The anatomy of a DQG certificate for HCB, (8e, 9o)

The model geometry is Cs, with these bond lengths in Å: B–C 1.39; C–H 1.09. Angle: H–C–B 136°. H is the Coulomb Hamiltonian of 8 electrons in the 9 natural orbitals of a ¹A′ CASSCF/cc-pVDZ solution, with 2 inner orbitals (2 a′) kept full. This finite model is defined by its integrals in double precision, and its lower bounds say nothing about the continuum.

Orbitals (Cs labels; main atomic weights):
1 (a′): σ(B–C, C–H); C 2s 52%, B 2s 18%
2 (a′): σ(B–C, C–H); C 2p 57%, H 1s 29%
3 (a″): π(B–C); C 2p 57%, B 2p 43%
4 (a′): mixed; C 2p 35%, B 2p 30%, B 2s 30%
5 (a′): nonbonding; C 2p 44%, B 2p 34%
6 (a″): π*(B–C); B 2p 57%, C 2p 43%
7 (a′): σ*(C–H); H 1s 32%, B 2p 31%, C 2s 25%
8 (a′): σ*(B–C, C–H); C 2p 34%, B 2p 26%, H 1s 25%
9 (a′): σ*(B–C); B 2p 44%, C 2p 21%, B 2s 15%

The determinant Φ with occupations |222200000⟩ lies at −62.8468 hartree. E is H's lowest singlet eigenvalue, in millihartree (mEh) from there, and −E will be called the correlation energy. Which spin and symmetry blocks of the D, Q and G conditions carry the lower bound, and which squares hold its slack?

Energy bounds are rounded outwards (lower ones down, upper ones up). The gaps and percentages that follow come from the printed numbers, except the channels' shares in Φ and Ψ, which are rounded to add up to 100%.

⟨H⟩ is linear in the one- and two-electron density matrices (the moments), so its minimum under conditions that every state obeys is a lower bound, here certified in interval arithmetic. The minimizing moments are called the optimum. With annihilators a, occupations n = a†a and their total N, ⟨B†B⟩ ≥ 0 for any linear combination B of monomials aa (D), a†a† (Q) or a†a (G). For aaa (T1) or a†aa (T2), the three-electron terms cancel in ⟨B†B + BB†⟩ ≥ 0. T2′ is ⟨B†B + CC†⟩ ≥ 0, where C is of type a†aa and B adds single annihilators to it. The moments are spin-invariant, and obey the sum rules ⟨X(N − 8)⟩ = ⟨XS_z⟩ = 0 for X = 1 or a†a. So the 8 electrons form 10 singlet and 18 triplet pairs, and the 10 holes 15 and 30. The singlet operators are P(p,q) = (a_p↑a_q↓ + a_q↑a_p↓)/√2, P(p,p) = a_p↑a_p↓ and C(p,q) = (a†_p↑a_q↑ + a†_p↓a_q↓)/√2, and the triplets are represented by R(p,q) = a_p↑a_q↑ and M(p,q) = a†_p↑a_q↓. Each condition thus splits into a singlet and a triplet channel, which are matrices with a row for each operator.

Full CI (2,744 ¹A′ functions) gives a state Ψ with the leading weights |222200000⟩ 0.692, |222020000⟩ 0.210, |221111000⟩ 0.029, |220202000⟩ 0.016, |220022000⟩ 0.0079, |122110100⟩ 0.0039 and occupations 1.978, 1.972, 1.899, 1.497, 0.495, 0.101, 0.027, 0.018, 0.013. Another singlet lies only about 42 mEh higher, so an optimum may resemble a mixture of states more than Ψ. Ψ proves E ≤ −187.396 and is numerically exact, so a lower bound's gap to that is its own slack. DQG gives E ≥ −227.1 in 1.4 s, a gap of 39.704 mEh, or 21% of the correlation energy.

The multipliers found write H − L = Σ w B†B, with L the bound and w ≥ 0 in mEh, up to the sum rules and the spin average. So in Φ the squares add up to −L = 227.1 mEh. These are the largest, with the leading terms of each normalized B (all such details are uncertified).
block | terms of B that annihilate Φ | its other terms | w | ⟨B†B⟩ in Φ | product
G singlet A′ | 0.38 C(3,6) − 0.37 C(2,8) − 0.33 C(1,9) + … | −0.20 C(5,4) + 0.17 C(6,3) − 0.13 C(4,4) + 0.11 C(2,2) − 0.08 C(8,2) + … | 1302 | 0.086 | 112
D singlet A′ | 0.55 P(9,9) + 0.40 P(6,6) + 0.39 P(8,8) + … | 0.17 P(4,4) + 0.09 P(3,3) + 0.07 P(1,1) + 0.07 P(2,2) − 0.03 P(2,4) + … | 240 | 0.050 | 12.0
G singlet A′ | 0.35 C(1,5) − 0.32 C(4,9) − 0.27 C(4,5) + … | −0.23 C(4,4) − 0.18 C(5,4) + 0.13 C(1,1) + 0.08 C(2,2) − 0.04 C(9,4) + … | 300 | 0.035 | 10.5
Q singlet A′ | 0.72 P†(1,1) + 0.54 P†(2,2) + 0.19 P†(3,3) + … | 0.13 P†(5,5) + 0.09 P†(7,7) + 0.07 P†(6,6) + 0.06 P†(8,8) + 0.05 P†(9,9) + … | 275 | 0.038 | 10.5
That is 64% of the sum.

In Ψ they add up to the gap, and the bound would be exact if every B annihilated Ψ. These are the largest there.
block | terms of B that annihilate Φ | its other terms | w | ⟨B†B⟩ in Ψ | product
G singlet A′ | 0.38 C(3,6) − 0.37 C(2,8) − 0.33 C(1,9) + … | −0.20 C(5,4) + 0.17 C(6,3) − 0.13 C(4,4) + 0.11 C(2,2) − 0.08 C(8,2) + … | 1302 | 0.0028 | 3.65
G singlet A″ | 0.54 C(1,3) + 0.44 C(1,6) + 0.36 C(4,6) + … | −0.05 C(5,3) + 0.05 C(6,4) + 0.04 C(6,1) − 0.04 C(7,3) − 0.03 C(6,2) + … | 410 | 0.0055 | 2.26
G singlet A′ | 0.49 C(1,8) + 0.37 C(2,9) + 0.31 C(1,5) + … | −0.08 C(4,4) + 0.07 C(1,1) + 0.07 C(5,1) + 0.05 C(5,4) + 0.04 C(7,4) + … | 451 | 0.0035 | 1.58
G singlet A″ | 0.53 C(3,9) − 0.38 C(1,6) + 0.33 C(3,7) + … | −0.06 C(5,3) + 0.05 C(6,4) − 0.04 C(6,1) + 0.04 C(7,3) + 0.03 C(9,3) + … | 306 | 0.0047 | 1.44
That is 22% of the sum.

Each channel's share of those two sums, over all its squares before rounding, and the bound without it:
channel | rows | in Φ | in Ψ | E ≥ without it | factor on the gap
D singlet | 45 | 11% | 11% | −242.6 | ×1.39
D triplet | 36 | < 1% | 13% | −234.4 | ×1.18
Q singlet | 45 | 11% | 9% | −240.7 | ×1.34
Q triplet | 36 | < 1% | < 1% | −227.1 | ×1.00
G singlet | 81 | 69% | 52% | −1084 | ×22.6
G triplet | 81 | 9% | 15% | −235.7 | ×1.22

Without the G singlet, the optimum violates G, for example on orbitals 3 [π(B–C)], 4 [mixed], 5 [nonbonding] and 6 [π*(B–C)]. Take B₁ = a†₆↓a₃↓, B₂ = a†₅↑a₄↑ and B₃ = a†₃↑a₆↑.
rounded mean of | Ψ | optimum
B₁†B₁ = n₃↓(1−n₆↓) = n₃↓ − n₃↓n₆↓ | 0.939 | 0.664
B₂†B₂ = n₄↑(1−n₅↑) = n₄↑ − n₄↑n₅↑ | 0.736 | 0.352
B₃†B₃ = (1−n₃↑)n₆↑ = n₆↑ − n₃↑n₆↑ | 0.039 | 0.181
B₁†B₂ = a†₃↓a₆↓a†₅↑a₄↑ = −a†₃↓a†₅↑a₆↓a₄↑ | 0.003 | 0.107
B₁†B₃ = a†₃↓a₆↓a†₃↑a₆↑ = a†₃↑a†₃↓a₆↓a₆↑ | −0.151 | −0.349
B₂†B₃ = a†₄↑a₅↑a†₃↑a₆↑ = −a†₃↑a†₄↑a₆↑a₅↑ | −0.005 | 0.192
For B = B₁ − B₂ + 2B₃, the last column gives ⟨B†B⟩ = 0.664 + 0.352 + 4×0.181 − 2×0.107 − 4×0.349 − 4×0.192 = −0.638, against 1.241 in Ψ.

Without the D singlet, the optimum violates D, for example on orbitals 4 [mixed], 5 [nonbonding] and 9 [σ*(B–C)]. Take B₁ = a₄↓a₄↑, B₂ = a₅↓a₅↑ and B₃ = a₉↓a₉↑.
rounded mean of | Ψ | optimum
B₁†B₁ = n₄↑n₄↓ | 0.727 | 0.703
B₂†B₂ = n₅↑n₅↓ | 0.226 | 0.257
B₃†B₃ = n₉↑n₉↓ | 0.002 | 0.006
B₁†B₂ = a†₄↑a†₄↓a₅↓a₅↑ | −0.402 | −0.357
B₁†B₃ = a†₄↑a†₄↓a₉↓a₉↑ | −0.009 | −0.059
B₂†B₃ = a†₅↑a†₅↓a₉↓a₉↑ | 0.005 | −0.043
For B = B₁ + 2B₂ + 3B₃, the last column gives ⟨B†B⟩ = 0.703 + 4×0.257 + 9×0.006 − 4×0.357 − 6×0.059 − 12×0.043 = −0.513, against 0.047 in Ψ.

Without the Q singlet, the optimum violates Q, for example on orbitals 3 [π(B–C)], 4 [mixed] and 5 [nonbonding]. Take B₁ = a†₅↑a†₅↓, B₂ = a†₄↑a†₄↓ and B₃ = a†₃↑a†₃↓.
rounded mean of | Ψ | optimum
B₁†B₁ = (1−n₅↑)(1−n₅↓) = 1 − n₅↑ − n₅↓ + n₅↑n₅↓ | 0.732 | 0.535
B₂†B₂ = (1−n₄↑)(1−n₄↓) = 1 − n₄↑ − n₄↓ + n₄↑n₄↓ | 0.230 | 0.164
B₃†B₃ = (1−n₃↑)(1−n₃↓) = 1 − n₃↑ − n₃↓ + n₃↑n₃↓ | 0.027 | −0.007
B₁†B₂ = a₅↓a₅↑a†₄↑a†₄↓ = a†₄↑a†₄↓a₅↓a₅↑ | −0.402 | −0.336
B₁†B₃ = a₅↓a₅↑a†₃↑a†₃↓ = a†₃↑a†₃↓a₅↓a₅↑ | −0.025 | −0.137
B₂†B₃ = a₄↓a₄↑a†₃↑a†₃↓ = a†₃↑a†₃↓a₄↓a₄↑ | 0.016 | −0.089
The last column's −0.007 for B₃ is already impossible, and the cross terms make it worse. For B = B₁ + B₂ + B₃, ⟨B†B⟩ = 0.535 + 0.164 − 0.007 − 2×0.336 − 2×0.137 − 2×0.089 = −0.432, against 0.167 in Ψ.

Without the G triplet, the optimum violates G, for example on orbitals 1 [σ(B–C, C–H)] and 4 [mixed]. For B = a†₁↑a₄↓, B†B = (1−n₁↑)n₄↓ = n₄↓ − n₁↑n₄↓ has the mean 0.006 in Ψ, but −0.003 in that optimum.

Without the D triplet, the optimum violates D, for example on orbitals 3 [π(B–C)] and 6 [π*(B–C)]. For B = a₆↑a₃↑, B†B = n₃↑n₆↑ has the mean 0.011 in Ψ, but −0.010 in that optimum.

Dropping a single symmetry block of G gives these lower bounds, and factors on the gap.
symmetry | rows | singlet | triplet
A′ | 53 | −1082 (×22.5) | −235.4 (×1.21)
A″ | 28 | −243.4 (×1.41) | −227.9 (×1.02)

Adding three-index channels to DQG, one at a time:
added | rows | E ≥ | gap closed | seconds
T1 doublet | 240 | −208.1 | 48% | 4.0
T1 quartet | 84 | −223.3 | 9.6% | 2.7
T2′ doublet | 738 | −189.186 | 95% | 34
T2′ quartet | 324 | −210.3 | 42% | 2.9
all four | 1386 | −189.166 | 96% | 24